Sums of squares for a spin-½ chain with XIZ, XYY, ZZX and Z terms

Each site n ∈ ℤ has a spin ½, with Pauli matrices Xₙ, Yₙ, Zₙ, and

H = Σₙ [XₙZₙ₊₂ − 0.5 (XₙYₙ₊₁Yₙ₊₂ + ZₙZₙ₊₁Xₙ₊₂) + 0.5 Zₙ].

Bound the ground-state energy per site, e, by writing H as a constant plus squares.

Bounds are rounded outwards (lower ones down, upper ones up), but values after ≈ are rounded to the nearest. Gaps come from the printed numbers.

Term by term, e ≥ −2.5. Anticommuting terms do better, with a term shared among its translates where that helps: (−(1/6)X₁Y₂Y₃ − (1/6)X₂Y₃Y₄ + X₃Z₅ − (1/6)X₃Y₄Y₅ + 0.5Z₃)² = 4/3 and (−(1/6)Z₁Z₂X₃ − (1/6)Z₂Z₃X₄ − (1/6)Z₃Z₄X₅)² = 1/12, so e ≥ −√(4/3) − √(1/12) ≥ −1.444.

A square A†A has a nonnegative mean, and a Pauli string's lies in [−1, 1]. Write ≃ for equality once summed over translates.
A = 5 − 2X₂ − 3Z₁Z₂X₃ − 3Z₂Z₃X₄ has A†A = 47 − 20X₂ − 30Z₁Z₂X₃ − 30Z₂Z₃X₄ ≃ 47 − 20X₁ − 60Z₁Z₂X₃.
B = 9 + 4Z₃ + 3X₁Z₃ + 5X₃Z₅ − 2X₁Y₂Y₃ − 2X₂Y₃Y₄ has B†B = 139 + 24X₁ + 72Z₃ + 54X₁Z₃ + 90X₃Z₅ − 36X₁Y₂Y₃ − 36X₂Y₃Y₄ ≃ 139 + 24X₁ + 72Z₁ + 144X₁Z₃ − 72X₁Y₂Y₃.
The summand of H is then ≃ (1/120) A†A + (1/144) B†B − 977/720, so e ≥ −977/720 ≈ −1.3569.

Matrix-product states of bond dimension χ give e ≤ −1.139 (χ = 2), −1.190 (χ = 4) and −1.193 (χ = 8 to 32). From its unrounded means, the best has ⟨A†A⟩ = 9.55 and ⟨B†B⟩ = 12.1. With their weights these contribute 0.080 + 0.084 = 0.164, which up to rounding is its excess over −977/720. The best product state found has −1.072, which puts the correlation energy at about 0.121. Gaps to −1.193 below are fractions of that.

A semidefinite program finds the best squares built from all strings, of limited length, in a window of sites, with leftover terms of H bounded by their size:

most factors | most sites spanned | window | strings | e ≥ | gap | time
1 | 1 | 4 | 13 | −2.119 | 765% | 0.01 s
1 | 1 | 12 | 37 | −2.093 | 744% | 0.02 s
2 | 2 | 4 | 40 | −1.406 | 176% | 0.02 s
2 | 2 | 10 | 112 | −1.3566 | 135% | 0.3 s
2 | 3 | 6 | 100 | −1.232 | 32% | 0.2 s
3 | 3 | 4 | 112 | −1.371 | 147% | 0.1 s
3 | 3 | 6 | 208 | −1.214 | 17% | 2 s
2 | 3 | 10 | 184 | −1.216 | 19% | 2 s

So −1.214 ≤ e ≤ −1.193. The lower bound comes from the row (3, 3, 6), by a separate certificate that is not printed. The row (2, 3, 6) falls from −1.232 to −1.245 when the squares may not use Yₙ anywhere, −1.243 without Zₙ, −1.243 without Xₙ, −1.243 without XₙYₙ₊₂, −1.237 without ZₙZₙ₊₂, −1.237 without XₙXₙ₊₂, −1.236 without XₙZₙ₊₁ and −1.235 without XₙZₙ₊₂. Other strings, which it uses no more than these, were not tested.

uncertified mean | best row's optimum | trial state
XₙZₙ₊₂ | −0.588 | −0.556
XₙYₙ₊₁Yₙ₊₂ | 0.115 | 0.110
ZₙZₙ₊₁Xₙ₊₂ | 0.462 | 0.444
Zₙ | −0.674 | −0.720
Xₙ | 0.517 | 0.541